An infinite capped chair honeycomb sheet of CCl, with a cell of 4.8 bohr and model ions

The sheet has two axes of 4.8 bohr at 120°, and each cell holds C at ±(1/3, 2/3, 0.45) and Cl at ±(1/3, 2/3, 3.75), given as two fractions of those axes and a height z in bohr. The atoms are clamped model ions, with Z = 4, r_c = 0.74 for C, and Z = 7, r_c = 0.74 for Cl. They repel as point charges, and attract an electron by −Z[erf(2r/r_c + 2) + erf(2r/r_c − 2)]/2r. Electrons, N = 22 per cell, move in all of three-dimensional space with kinetic energy p²/2 and repulsion 1/r (atomic units). Bound the ground-state energy per cell, e, in the limit of large periodic supercells.

Bounds are rounded outwards (lower ones down, upper ones up). Gaps and percentages come from the printed numbers.

From below. Replace the repulsion by erf(r/s)/r with s = 1.2, which is smaller and has a positive Fourier transform. Its energy then lies above its tangent at any reference charge (Onsager). Neutralize each ion by Gaussian clouds ∝ exp(−r²/w²), with the charges C 2.2 (w = 1.5) + 1.8 (w = 2); Cl 3.9 (w = 1.4) + 3.1 (w = 1.9). The electrons become independent, and a cloud of charge q adds q erf(r/√(w² + s²))/r to its ion's potential, which makes it short-ranged:

r | 0.4 | 0.7 | 1 | 2 | 3
C | 1.2 | −0.43 | −1.4 | −0.36 | −0.061
Cl | 2.2 | −0.61 | −2.2 | −0.57 | −0.089

The constants per cell are −N/(s√π) = −10.343 for the electrons' self-energy, −28.056 for the clouds', and 4.959 from the leftover repulsions Σqq′ erfc(d/√(w² + w′² + s²))/d between sites at distance d. They come from these pairs, at unrounded d:

pair | d | number per cell | energy
C–C | 2.914 | 3 | 2.172
C–Cl | 3.300 | 2 | 1.381
C–C | 4.800 | 6 | 0.285
Cl–Cl | 4.800 | 6 | 0.630
C–Cl | 5.032 | 6 | 0.291
others | – | – | 0.200

Neumann walls can only lower the levels, so cut space at a centred slab of thickness 17. Outside it the potential exceeds −0.0023, so nothing there lies below the Fermi level, −0.0147. Each screened ion's potential is negative from the walls on, so adding its mirror images lowers the potential inside and makes it periodic. Those bands are certified with 1572 cosine and plane waves, where a Schur complement for the others costs 0.014, and on 121 k-points, where concavity in k costs 0.069. With both allowances they sum to at least −10.077, and the occupied ones, with all but the farthest waves' part of that complement, are:

band | near k = 0 | sampled range | electrons | energy
1 | −1.079 | −1.079 to −0.869 | 2 | −1.925
2 | −0.970 | −0.970 to −0.853 | 2 | −1.783
3 | −0.853 | −0.853 to −0.665 | 2 | −1.502
4 | −0.522 | −0.656 to −0.484 | 2 | −1.126
5 | −0.340 | −0.500 to −0.328 | 2 | −0.834
6 | −0.095 | −0.437 to −0.095 | 2 | −0.736
7 | −0.095 | −0.387 to −0.095 | 2 | −0.601
8 | −0.051 | −0.350 to −0.051 | 2 | −0.526
9 | −0.025 | −0.296 to −0.025 | 2 | −0.451
10 | −0.025 | −0.268 to −0.025 | 2 | −0.310
11 | 0.059 | −0.255 to 0.059 | 1.8 | −0.206
12 | 0.059 | −0.034 to 0.083 | 0.2 | −0.005
The energies total −10.005. Concavity, the farthest waves and rounding take off another 0.072.

From above. Take Bloch orbitals that vanish on the walls (1511 waves, periodic parts frozen around each of 36 k-points). Confining the electric field to the slab can only raise its energy (Thomson), which bounds the electrostatics by an Ewald sum over mirror images, whose cores only repel. The freezing damps exchange at separation r by no more than a factor 1 − (r/13)², and what lies beyond is negative and dropped.

trial state | kinetic | ions and Hartree ≤ | exchange ≤ | e ≤ | time
unpolarized | 16.266 | −43.628 | −8.009 | −35.37 | 52 s

The lower bound depends on the clouds as follows, each with its own s. The sums list the three constants in the order above, and gaps are relative to the trial state's exchange energy.

clouds | s | constants + bands | e ≥ | gap to −35.37, over 8.009 | time
points (w = 0) | 2 | −6.206 − 36.672 + 1.053 − 8.456 | −50.29 | 186% | 12 s
C 4 (w = 1.7); Cl 7 (w = 1.6) | 1.2 | −10.343 − 28.306 + 4.419 − 9.287 | −43.52 | 102% | 11 s
C 2.2 (w = 1.5) + 1.8 (w = 2); Cl 3.9 (w = 1.4) + 3.1 (w = 1.9) | 1.2 | −10.343 − 28.056 + 4.959 − 10.077 | −43.52 | 102% | 10 s

At fixed clouds, s trades two losses, measured here in the best trial state: the dropped repulsion erfc(r/s)/r, mirror images included, and the energy of the density's fluctuations about its mean.

s | dropped repulsion | fluctuations | constants + bands | e ≥
0.54 | 0.656 | 15.5 | −22.986 − 30.848 + 3.404 − 3.284 | −53.72
0.84 | 1.65 | 7.96 | −14.776 − 29.744 + 3.934 − 5.273 | −45.86
1.2 | 3.53 | 4.33 | −10.343 − 28.056 + 4.959 − 10.077 | −43.52
1.5 | 5.69 | 2.87 | −8.275 − 26.499 + 6.206 − 15.816 | −44.39
1.8 | 8.38 | 2.03 | −6.896 − 24.914 + 7.877 − 22.547 | −46.48

The walls can also be moved in. The spreads are the electrons' uncertified rms z.

slab | potential outside ≥ | e ≥ (Neumann) | spread | e ≤ (Dirichlet) | spread
13 | −0.16 | −43.91 | some at the floor | −35.13 | 3.16
15 | −0.021 | −43.54 | some at the floor | −35.35 | 3.20
17 | −0.0023 | −43.52 | 3.17 | −35.37 | 3.24

So −43.52 ≤ e ≤ −35.37, a gap of 0.370 per electron. Per cell it is 102% of the trial exchange energy and 23% of the upper bound's size. Narrowing the slab to 13 costs 0.39 below and 0.24 above, and there the proved floor outside, which is not sharp, limits the Fermi level. At s = 1.2 the two losses make up 43.3% and 53.1% of the gap, and the band sum's allowances 1.0%, which leaves 2.6% for the rest.